The best order of 7 unequal line charges in a linear harmonic trap

7 classical particles move on the x axis: 4 of kind A (charge q = 1, trap energy 0.5x²), 2 of kind B (charge q = 2, trap energy 0.5x²) and 1 of kind C (charge q = 3, trap energy x²). A pair at distance r adds −qq′ ln r. Find the order in the ground state, and enclose its energy E₀.

Bounds, including the cost of other orders, are rounded outwards (lower ones down, upper ones up), and the closest rival's energy down and its slack up. Percentages come from the printed bounds.

Clusters first. Write each trap energy as kx²/2. The k total 8, so Lagrange's identity bounds the trap energy below by Σ_pairs kk′r²/16, and each pair can be minimized alone.
pair | number | energy | best r | minimum
AA | 6 | (1/16)r² − ln r | 2.828 | −0.5397
AB | 8 | (1/16)r² − 2 ln r | 4 | −1.7726
AC | 4 | (1/8)r² − 3 ln r | 3.464 | −2.2274
BB | 1 | (1/16)r² − 4 ln r | 5.657 | −4.9315
BC | 2 | (1/8)r² − 6 ln r | 4.899 | −6.5342
So E₀ ≥ −44.33. The sum of a triple's three such pair energies has the minimum (certified as below) AAA −1.273 (×4), AAB −3.738 (×12), AAC −4.445 (×6), BAB −8.241 (×4), BAC −10.096 (×8), BCB −16.953 (×1). Each pair lies in 5 triples, and dividing the total by 5 gives E₀ ≥ −41.47. The 35 clusters of 4, divided by 10, give −39.42. The 21 clusters of 5, divided by 10, give −37.76.

In a fixed order each pair energy is convex in x′ − x, so it lies above its tangent at trial positions, a constant force qq′/r. The particles then decouple. With G the net force on one from the others, minimizing kx²/2 − Gx gives E ≥ E_trial − Σ (kx − G)²/(2k) for that whole order. Take BAAAACB at −4.2, −2.2, −1.3, −0.5, 0.3, 1.8, 4.4. For each later particle, a row gives the distance, the pair energy and the force on that particle.
B₁ | 2, −1.386, 1 | 2.9, −2.129, 0.69 | 3.7, −2.617, 0.541 | 4.5, −3.008, 0.444 | 6, −10.751, 1 | 8.6, −8.607, 0.465
A₂ | 0.9, 0.105, 1.111 | 1.7, −0.531, 0.588 | 2.5, −0.916, 0.4 | 4, −4.159, 0.75 | 6.6, −3.774, 0.303
A₃ | 0.8, 0.223, 1.25 | 1.6, −0.47, 0.625 | 3.1, −3.394, 0.968 | 5.7, −3.481, 0.351
A₄ | 0.8, 0.223, 1.25 | 2.3, −2.499, 1.304 | 4.9, −3.178, 0.408
A₅ | 1.5, −1.216, 2 | 4.1, −2.822, 0.488
C₆ | 2.6, −5.733, 2.308
particle | G | kx | slack
B₁ | −4.14 | −4.2 | 0.0018
A₂ | −2.152 | −2.2 | 0.0012
A₃ | −1.393 | −1.3 | 0.0043
A₄ | −0.583 | −0.5 | 0.0034
A₅ | 0.231 | 0.3 | 0.0024
C₆ | 3.714 | 3.6 | 0.0032
B₇ | 4.323 | 4.4 | 0.0030
The rows' pair energies sum to −28.498 − 9.275 − 7.122 − 5.454 − 4.038 − 5.733, and the trap adds 25.175. The minimum for BAAAACB is therefore in [−34.965, −34.945].

trial for BAAAACB | lower | upper | gap/(Σ_pairs qq′)
equal spacing 1.4 from −4.5, matched to the equilibrium | −45 | −30 | 30%
equilibrium rounded to 0.1 | −34.965 | −34.945 | 0.040%
equilibrium rounded to 0.01 | −34.95146 | −34.95111 | 0.00070%
equilibrium rounded to 0.001 | −34.9512087 | −34.9512060 | 5.4×10⁻⁶%
Here Σ_pairs qq′ = 50. Measured from the final upper bound, the cluster bounds leave 19%, 13%, 8.9% and 5.6%.

The closest rival, BAAACAB, taken at −4.2, −2.2, −1.4, −0.5, 0.9, 2.3, 4.3, has the unbalanced forces −0.01, −0.136, 0.328, −0.177, −0.116, 0.0002, 0.011, so it can't go below its energy less its slack, −34.144 − 0.083 = −34.227. Certifying all 54 orders (up to reflection) at their equilibria, in interval arithmetic, took 0.08 s. The table has the lowest 14 and the highest two.
rank | order | spacings | E, at least
1 | BAAAACB | 1.98, 0.87, 0.80, 0.81, 1.53, 2.56 | −34.9512067
2 | BAAACAB | 1.98, 0.87, 0.82, 1.41, 1.41, 2.01 | −34.158
3 | BAACAAB | 1.99, 0.89, 1.37, 1.37, 0.89, 1.99 | −33.91
4 | BBAAAAC | 2.03, 1.46, 0.82, 0.79, 0.82, 1.76 | −33.75
5 | BABAAAC | 1.94, 1.04, 1.21, 0.80, 0.82, 1.76 | −32.29
6 | BAAAABC | 1.98, 0.86, 0.79, 0.79, 1.24, 1.93 | −32.29
7 | ABAAACB | 0.99, 1.44, 0.82, 0.81, 1.54, 2.56 | −31.98
8 | ACAAABB | 1.41, 1.54, 0.81, 0.83, 1.47, 2.02 | −31.96
9 | BAABAAC | 1.97, 0.85, 1.04, 1.10, 0.83, 1.76 | −31.64
10 | BAAABAC | 1.97, 0.86, 0.79, 1.10, 1.08, 1.75 | −31.63
11 | ABAACAB | 0.99, 1.45, 0.84, 1.42, 1.41, 2.01 | −31.16
12 | ABCAAAB | 0.98, 2.04, 1.41, 0.82, 0.87, 1.99 | −31.06
13 | AACAABB | 0.94, 1.32, 1.44, 0.85, 1.48, 2.02 | −30.88
14 | ABACAAB | 0.98, 1.47, 1.40, 1.37, 0.89, 1.99 | −30.87
53 | AAABBCA | 0.90, 0.78, 0.97, 1.51, 1.80, 1.36 | −23.97
54 | AABBCAA | 0.87, 0.92, 1.52, 1.80, 1.29, 0.92 | −23.73
The first equilibrium's energy is at most −34.9512066. So −34.9512067 ≤ E₀ ≤ −34.9512066, and the ground state is BAAAACB. Any inequivalent order costs at least 0.79 more, about 1.6% of Σ_pairs qq′.